Inner projections for two particles on a 3-sphere, with van der Waals repulsion

Two spin-½ fermions on the surface of a 3-sphere in ℝ⁴ have H = −½(∇₁² + ∇₂²) + V, with V = 10/r⁶ along the chord r, for unit radius. E is the lowest level of symmetry ¹D°, whose states are functions of r times (x₁y₂ − x₂y₁)(z₁ − z₂) + (x₁z₂ − x₂z₁)(y₁ − y₂).

Bounds are rounded outwards (lower ones down, upper ones up). Gaps come from the printed numbers.

Write the state as f(r) times the free state with orbital momenta 1 and 2. On f, H = 11/2 + K + V, and means ⟨…⟩ have the weight r⁶(4 − r²)^(3/2) on [0, 2]. Here Krᵏ = ¼k(k + 10) rᵏ − k(k + 5) rᵏ⁻², so Kr = −6/r + (11/4)r and Kr² = −14 + 6r². Its levels are 0, 6, 14, … ⟨Krᵏ⟩ = 0 and ⟨r⟩ = μ = (16384/3465)/π ≈ 1.505105 give ⟨r⁻¹⟩ = (11/24)μ, ⟨r²⟩ = 7/3, ⟨r³⟩ = (32/13)μ, ⟨r⁴⟩ = 6, ⟨r⁵⟩ = (256/39)μ, ⟨r⁶⟩ = 33/2, ⟨r⁷⟩ = (4096/221)μ, ⟨r⁸⟩ = 143/3, ⟨r⁹⟩ = (229376/4199)μ and ⟨r¹⁰⟩ = 143.

Schwarz's inequality gives V ≥ |g⟩⟨g|/⟨g²/V⟩ for any g. Choosing g = (K − ε)f makes this weaker repulsion solvable: it lifts as many of K's levels above ε as the quadratic form G = ⟨fg⟩ + ⟨g²/V⟩ has negative directions. Try f = 1, with Kf = 0 and 1/V = r⁶/10:
⟨r⁶f²⟩ = ⟨r⁶⟩ = 33/2.
So G = (33/20)ε² − ε, negative from 0 to 0.606. Hence E − 11/2 ≥ 0.606.

At ε = 1.298, one level must be lifted:
f = 1 − 1.75r + 0.299r²
g = 10.5/r − 5.484 − 2.541r + 1.405898r²
⟨fg⟩ ≈ ⟨10.5/r − 23.859 + 10.1955r + 4.212932r² − 3.2200805r³ + 0.4203635r⁴⟩ ≈ −0.848020
⟨g²/V⟩ ≈ ⟨11.025r⁴ − 11.5164r⁵ − 2.3286744r⁶ + 5.7393546r⁷ − 0.89632083r⁸ − 0.71447736r⁹ + 0.19765492r¹⁰⟩ ≈ 0.847857.
G ≈ −0.000163 < 0, so E − 11/2 ≥ 1.298. Bazley's projection on 1, 2, 4, 8 and 16 of K's eigenfunctions gives 0.606, 1.086, 1.3005, 1.30551 and 1.3061191.

Building f from the first n of 1, r, r², …, with Rayleigh–Ritz in the same, encloses E − 11/2. Gaps are relative to V's shift of this level, about 1.31.
n | lower | upper | gap | time
2 | 1.21 | 1.42 | 16% | 10 ms
3 | 1.298 | 1.370 | 5.5% | 10 ms
4 | 1.298 | 1.314 | 1.2% | 10 ms
6 | 1.3057 | 1.3083 | 0.20% | 20 ms
8 | 1.30594 | 1.30668 | 0.056% | 30 ms
12 | 1.306117 | 1.306132 | 0.0011% | 60 ms
16 | 1.3061203 | 1.3061214 | 8.4×10⁻⁵% | 0.11 s
24 | 1.3061205546 | 1.3061205600 | 4.1×10⁻⁷% | 0.26 s
So 6.8061205546 ≤ E ≤ 6.8061205600.